One biased qubit and two modes with anisotropic and transverse coupling

With Pauli matrices X, Y, Z and untruncated oscillators a and b, in units of a's quantum,
H = 0.1X + Z + a†a + 2b†b + [(0.4X − 0.2iY)a† + h.c.] + 0.5X(b + b†).
Bound the ground energy E from below, by sums of squares and by constraints on the ground state's moments.

Bounds are rounded outwards (lower ones down, upper ones up). Gaps and percentages come from the printed numbers, unless stated otherwise.

H is real. A Ritz state with up to 6 quanta gives E ≤ −1.08985293, which is S ≈ 0.0849 below the uncoupled level at −1.005. Dropping the squares A†A with A = 0.4X − 0.2iY + a and 2A†A with A = 0.25X + b leaves −0.325 + 0.1X + 0.84Z, so E ≥ −1.1710, a gap of 0.96 S.

Any other squares A†A may be dropped too, if what remains acts on the qubit alone. Letting A combine a, a†, b, b† and qubit operators of the same symmetry gives −1.0921, closing 97% of that gap. Further terms in A, the best pair first, with the runners-up in brackets:
Zb and Zb†: −1.09040, 99% closed (in their place, the pair with Za would reach about −1.09119 and that with Xb −1.09199).
Za and Za†: −1.09006, 99.7% closed (in their place, the pair with Xa would reach about −1.09031 and that with iYb −1.09032).

Pruned and rounded, such a certificate is H = R + Σ Qᵢⱼvᵢ†vⱼ, with Q positive semidefinite and given by its lower triangle:
v = (X, iY, Z, a, a†, b, b†),
Q = [0.584; −0.5, 0.464; −0.047, 0.05, 0.008; 0.346, −0.259, 0.009, 0.988; 0.054, −0.059, −0.009, 0, 0.012; 0.386, −0.111, 0.013, −0.016, −0.039, 1.971; 0.114, −0.111, −0.013, 0.039, 0.016, 0, 0.029].
Expanding reproduces H's terms with oscillators, here up to adjoints:
Xa: 0.346 + 0.054 = 0.4
iYa: 0.259 − 0.059 = 0.2
Xb: 0.386 + 0.114 = 0.5
a†a: 0.988 + 0.012 = 1
b†b: 1.971 + 0.029 = 2
Za: 0.009 − 0.009 = 0
iYb: 0.111 − 0.111 = 0
Zb: 0.013 − 0.013 = 0
ab: 0.039 − 0.039 = 0
b†a: −0.016 + 0.016 = 0
What remains is R = −1.097, so E ≥ −1.097. This short version closes 91% of the first gap.

Allowing every A that is linear in the oscillators is the same as minimizing ⟨H⟩ over moments of degree 2 with all ⟨A†A⟩ ≥ 0, and gives −1.08997. An eigenstate also has ⟨[H, O]⟩ = 0, which that optimum violates. Of the most violated cases, these four gain most, with shares from unrounded bounds:
[H, iYa] = −0.2 − 0.4Z + 2Xa − iYa − 0.2Za − 0.8(Za² + Za†a) − Zab − Zb†a has the mean 7.3e-4. Imposed alone, it closes under 1% of what is left.
[H, Xb] = −0.5 − 2Xb + 2iYb + 0.4(Zab − Za†b) has the mean 6.8e-4. Imposed alone, it closes under 1% of what is left.
[H, Xa] = −0.4 − 0.2Z − Xa + 2iYa + 0.4(Za² − Za†a) has the mean 5.0e-4. Imposed alone, it closes under 1% of what is left.
[H, iYb] = −0.5Z + 2Xb − 2iYb − 0.2Zb − 0.8(Zab + Za†b) − Zb² − Zb†b has the mean 6.1e-4. Imposed alone, it closes under 1% of what is left.
A ground state has ⟨O†[H, O]⟩ ≥ 0 as well, since O cannot lower its energy. The cases that limit the fourth moments are
O = a²: ⟨0.8Xa†²a − 0.4iYa†²a + 2a†²a²⟩ ≤ 0.
O = ab: ⟨0.5Xa†b†a + 0.4Xa†b†b − 0.2iYa†b†b + 3a†b†ab⟩ ≤ 0.
O = b²: ⟨Xb†²b + 4b†²b²⟩ ≤ 0.

In the table O runs over the products whose commutator fits the degree, and ⟨Oᵢ†[H, Oⱼ]⟩ is a positive matrix.
constraints | moments | lower bound | gap/S | time
degree 2: squares | 32 | −1.08997 | 0.0014 | 10 ms
and [H, O] | 32 | −1.089927 | 8.7e-4 | 10 ms
and O†[H, O] | 32 | −1.089927 | 8.7e-4 | 20 ms
degree 4: squares alone | 145 | −1.08997 | 0.0014 | 60 ms
and O†[H, O] for O = a², ab, b² | 145 | −1.08985311 | 2.1e-6 | 60 ms
and [H, O] | 145 | −1.08985305 | 1.4e-6 | 70 ms
and O†[H, O] | 145 | −1.08985295* | 2.4e-7 | 0.1 s
*Proved, but the solver was too inaccurate to tell whether these constraints give more.
Squares of degree 4 alone gain nothing, as their quartic terms cannot cancel. The solver's residuals are bounded with the ground state's ‖aᵏψ‖ ≤ 0.6ᵏ and ‖bᵏψ‖ ≤ 0.25ᵏ, which follow from taking those powers for O. Maximizing ⟨H⟩ under the last row's constraints gives E ≤ −1.0898529 with no trial state.

With ⟨H⟩ held below the Ritz bound, the sixth row encloses these moments of the equal mixture of ground states:
moment | first row's optimum (uncertified) | proved
⟨X⟩ | −0.146 | [−0.1466, −0.1465]
⟨Z⟩ | −0.943 | [−0.9434, −0.9433]
⟨Xa⟩ | −0.094 | [−0.0937, −0.0935]
⟨iYa⟩ | 0.069 | [0.0683, 0.0684]
⟨Xb⟩ | −0.139 | [−0.1388, −0.1387]
⟨a²⟩ | 0.051 | [0.0511, 0.0512]
⟨a†a⟩ | 0.013 | [0.0132, 0.0134]
⟨b†b⟩ | 0.021 | [0.0205, 0.0206]